Sharing the kinetic energy among the terms of the potential −1/r + 4 ln r + √r

In the continuum in three dimensions, H = −∇² + V(r) (ħ = 1, mass ½), with V(r) = −1/r + 4 ln r + √r. Bound the lowest level E for ℓ = 1, ℓ = 3 and ℓ = 5 by splitting H into three one-term problems. Errors, in brackets, are relative to the kinetic energy.

Bounds are rounded outwards (lower ones down, upper ones up), and the scaled levels ε are rounded down. Errors come from the printed numbers.

Give each term a share x of T = −∇². The lowest level of a sum is at least the sum of the lowest levels, which by scaling are ε/x for −1/r, 4[ε − ½ ln(4/x)] for 4 ln r and x^(1/5) ε for √r. Each ε is the level for coefficients of unit size. It depends on λ, where the centrifugal term is (λ² − ¼)/r². For −1/r, ε = −1/(1 + 2λ)². Validated node counts bound ε from below in the other cases. The best shares make ⟨T⟩ equal in the pieces' own ground states. Next, λ²/r² can have its own shares y, so that a piece's kinetic part is proportional to x(−d²/dr² − 1/(4r²)) + yλ²/r², and its own λ is λ√(y/x). The best y make the pieces agree on ⟨1/r²⟩ too. Moments are uncertified, as is a piece's slack, which is its energy in the true state minus its lowest level. Errors are measured from the middle of the true level's interval.

For ℓ = 1, λ = 1.5, and the true level has 4.264288 < E < 4.264289, ⟨T⟩ ≈ 2.70 and ⟨1/r²⟩ ≈ 0.820. With ε = −0.0625, 1.64114 and 2.30049, equal shares give −0.188 + 1.595 + 1.847, or E ≥ 3.25 (38%), and ⟨T⟩ ≈ 0.563, 6.00 and 1.11. Shares 0.152, 0.739 and 0.109 give −0.4112 + 3.1871 + 1.4767, or E ≥ 4.252 (0.46%), with ⟨T⟩ ≈ 2.71, 2.71 and 2.71, and ⟨1/r²⟩ ≈ 0.902, 0.813 and 0.784. With both kinds of share:
term | x | y | own λ | ε | level | ⟨1/r²⟩ | share of slack
−1/r | 0.092 | 0.178 | 2.0864 | −0.0373709 | −0.40621 | 0.818 | 71%
4 ln r | 0.778 | 0.7229 | 1.4459 | 1.61647 | 3.19123 | 0.821 | 3%
√r | 0.13 | 0.0991 | 1.3097 | 2.22253 | 1.47787 | 0.821 | 26%
This sums to E ≥ 4.2628 (0.055%), so y removes 88% of the error. The radial function r exp(−½(r/b)²) has ⟨H⟩ ≈ 2.5/b² − 0.752253/b + 1.40631 + 4 ln b + 1.20989√b. At b = 0.965 that is 2.6846 − 0.7795 + 1.2638 + 1.1885, so E ≤ 4.358 (3.5%). The radial function r exp(−½(r/b)^1.4) has ⟨H⟩ ≈ 0.980303/b² − 0.4891046/b + 3.218519 + 4 ln b + 1.525251√b. At b = 0.602 that is 2.705000 − 0.812466 + 1.188528 + 1.183422, so E ≤ 4.26449 (0.0075%).

For ℓ = 3, λ = 3.5, and the true level has 7.671816 < E < 7.671817, ⟨T⟩ ≈ 2.61 and ⟨1/r²⟩ ≈ 0.177. With ε = −0.015625, 2.28414 and 2.95445, equal shares give −0.047 + 4.167 + 2.372, or E ≥ 6.49 (45%), and ⟨T⟩ ≈ 0.141, 6.00 and 1.42. Shares 0.0774, 0.7666 and 0.156 give −0.20187 + 5.83239 + 2.03752, or E ≥ 7.6680 (0.15%), with ⟨T⟩ ≈ 2.61, 2.61 and 2.61, and ⟨1/r²⟩ ≈ 0.186, 0.177 and 0.174. With both kinds of share:
term | x | y | own λ | ε | level | ⟨1/r²⟩
−1/r | 0.041 | 0.0841 | 5.0127 | −0.00822635 | −0.200643 | 0.177
4 ln r | 0.769 | 0.7659 | 3.4929 | 2.28246 | 5.831923 | 0.177
√r | 0.19 | 0.15 | 3.1098 | 2.8441 | 2.040307 | 0.177
This sums to E ≥ 7.67158 (0.0091%), so y removes 94% of the error. The radial function r³ exp(−½(r/b)^1.4) has ⟨H⟩ ≈ 1.39233/b² − 0.2930648/b + 5.0884655 + 4 ln b + 1.909005√b. At b = 0.731 that is 2.605598 − 0.400909 + 3.835098 + 1.632171, so E ≤ 7.67196 (0.0055%).

For ℓ = 5, λ = 5.5, and the true level has 9.701894 < E < 9.701895, ⟨T⟩ ≈ 2.63 and ⟨1/r²⟩ ≈ 0.0768. With ε = −1/144, 2.67263 and 3.44244, equal shares give −0.021 + 5.721 + 2.763, or E ≥ 8.46 (47%), and ⟨T⟩ ≈ 0.0625, 6.00 and 1.66. Shares 0.0514, 0.7616 and 0.187 give −0.13511 + 7.37326 + 2.46170, or E ≥ 9.6998 (0.080%), with ⟨T⟩ ≈ 2.63, 2.63 and 2.63, and ⟨1/r²⟩ ≈ 0.0797, 0.0769 and 0.0760. With both kinds of share:
term | x | y | own λ | ε | level | ⟨1/r²⟩
−1/r | 0.026 | 0.0544 | 7.9556 | −0.00349661 | −0.134485 | 0.0769
4 ln r | 0.754 | 0.7626 | 5.5313 | 2.67765 | 7.373285 | 0.0768
√r | 0.22 | 0.183 | 5.0162 | 3.33409 | 2.462986 | 0.0768
This sums to E ≥ 9.70178 (0.0044%), so y removes 95% of the error. The radial function r⁵ exp(−½(r/b)^1.4) has ⟨H⟩ ≈ 1.7279207/b² − 0.2181013/b + 6.210473 + 4 ln b + 2.189043√b. At b = 0.811 that is 2.627133 − 0.268929 + 5.372524 + 1.971354, so E ≤ 9.70209 (0.0074%).